Driven two-photon Jaynes–Cummings model: seventh level of a sector

A doublet (σz = ±1, σ₊ = σ₋† = |↑⟩⟨↓|) couples to an untruncated oscillator a. In units of a's quantum,
H = a†a + 1.5σz + 0.2(a²σ₊ + a†²σ₋) + 1.5(σ₊ + σ₋).
Enclose the seventh-lowest eigenvalue E among the states that H connects to |0,↓⟩ (no quanta).

Bounds are rounded outwards (lower ones down, upper ones up). Gaps come from the printed numbers.

a²σ₊ annihilates |0,↓⟩, and σ₊ and a†²σ₋ alternately generate |0,↓⟩, |0,↑⟩, |2,↓⟩, |2,↑⟩, |4,↓⟩, …. In this chain d(n) = ⟨n|H|n⟩ and β(n) = ⟨n−1|H|n⟩², counting sites from 0.
|2j,↓⟩: d(2j) = 2j − 1.5, β(2j) = 0.04(2j)(2j−1).
|2j,↑⟩: d(2j+1) = 2j + 1.5, β(2j+1) = 2.25.
Thus d = −1.5, 1.5, 0.5, 3.5, 2.5, 5.5, 4.5, 7.5, … and β = 0, 2.25, 0.08, 2.25, 0.48, 2.25, 1.2, 2.25, ….

For any weight q > 0, a link can lower the energy by at most qψ(n)² + (β/q)ψ(n−1)², by a completed square. So H ≥ diag R, with R(n) = d(n) − q(n) − β(n+1)/q(n+1) and q(0) = 0. For the tail, q(2j) = 0.2(2j) and q(2j+1) = 2.5 give
R(2j) = 2j − 1.5 − 0.2(2j) − 0.9 = 1.6j − 2.4,
R(2j+1) = 2j + 1.5 − 2.5 − 0.2(2j+1) = 1.6j − 1.2.
Beyond site 13, R(n) ≥ R(14) = 8.8 ≥ x = 5.172, so there the pivots of H − x, eliminated inwards by p(n) = d(n) − x − β(n+1)/p(n+1), are at least q(n). From q(14) = 2.8, rounding down:
p(13): 8.328 − 7.28/2.8 → 5.728
p(12): 5.328 − 2.25/5.728 → 4.935
p(11): 6.328 − 5.28/4.935 → 5.258
p(10): 3.328 − 2.25/5.258 → 2.9
p(9): 4.328 − 3.6/2.9 → 3.086
p(8): 1.328 − 2.25/3.086 → 0.598
p(7): 2.328 − 2.24/0.598 → −1.418
p(6): −0.672 + 2.25/1.418 → 0.914
p(5): 0.328 − 1.2/0.914 → −0.985
p(4): −2.672 + 2.25/0.985 → −0.388
p(3): −1.672 + 0.48/0.388 → −0.435
p(2): −4.672 + 2.25/0.435 → 0.5
p(1): −3.672 − 0.08/0.5 → −3.832
p(0): −6.672 + 2.25/3.832 → −6.085
With six negative pivots, Sylvester's law of inertia allows at most six levels below x, so E ≥ 5.172.

Cutting the chain after site 13 can only raise each level (Ritz). At x = 5.174, rounding up:
p(13): 8.326 → 8.326
p(12): 5.326 − 2.25/8.326 → 5.056
p(11): 6.326 − 5.28/5.056 → 5.282
p(10): 3.326 − 2.25/5.282 → 2.901
p(9): 4.326 − 3.6/2.901 → 3.086
p(8): 1.326 − 2.25/3.086 → 0.597
p(7): 2.326 − 2.24/0.597 → −1.426
p(6): −0.674 + 2.25/1.426 → 0.904
p(5): 0.326 − 1.2/0.904 → −1.001
p(4): −2.674 + 2.25/1.001 → −0.426
p(3): −1.674 + 0.48/0.426 → −0.547
p(2): −4.674 + 2.25/0.547 → −0.56
p(1): −3.674 + 0.08/0.56 → −3.531
p(0): −6.674 + 2.25/3.531 → −6.036
Seven are negative, so E < 5.174.

Likewise, with more digits and enough sites to converge, for levels 1 to 8:
level | uncoupled | lower | upper
1 | −1.5 | −2.1267 | −2.1266
2 | 0.5 | −0.1739 | −0.1738
3 | 1.5 | 1.6839 | 1.6840
4 | 2.5 | 2.1476 | 2.1477
5 | 3.5 | 3.4533 | 3.4534
6 | 4.5 | 4.2790 | 4.2791
7 | 5.5 | 5.1731 | 5.1732
8 | 6.5 | 6.4520 | 6.4521
Levels 3 and 4 stay at least 0.463 apart.

Levels 6 to 8 have the mean spacing D ≈ 1.09. Each row is a separate certificate, whose pivots keep more digits than the worked ones.
last site kept | lower (pivots) | upper (chain cut there) | gap/D | time
6 | 3.60 (tail) | 6.64 | 2.8 | 3 ms
7 | 4.00 (tail) | 6.41 | 2.2 | 4 ms
9 | 5.08 | 5.31 | 0.21 | 3 ms
11 | 5.166 | 5.178 | 0.011 | 4 ms
14 | 5.1731298 | 5.1731355 | 5.2e-6 | 4 ms
16 | 5.173134120 | 5.173134137 | 1.6e-8 | 4 ms
(tail): set by the least R further out.

The uncertified eigenvector's largest weights are 55.3% on |8,↓⟩, 13.1% on |8,↑⟩ and 8.8% on |6,↑⟩, with ⟨a†a⟩ ≈ 7.42 and ⟨σz⟩ ≈ −0.428.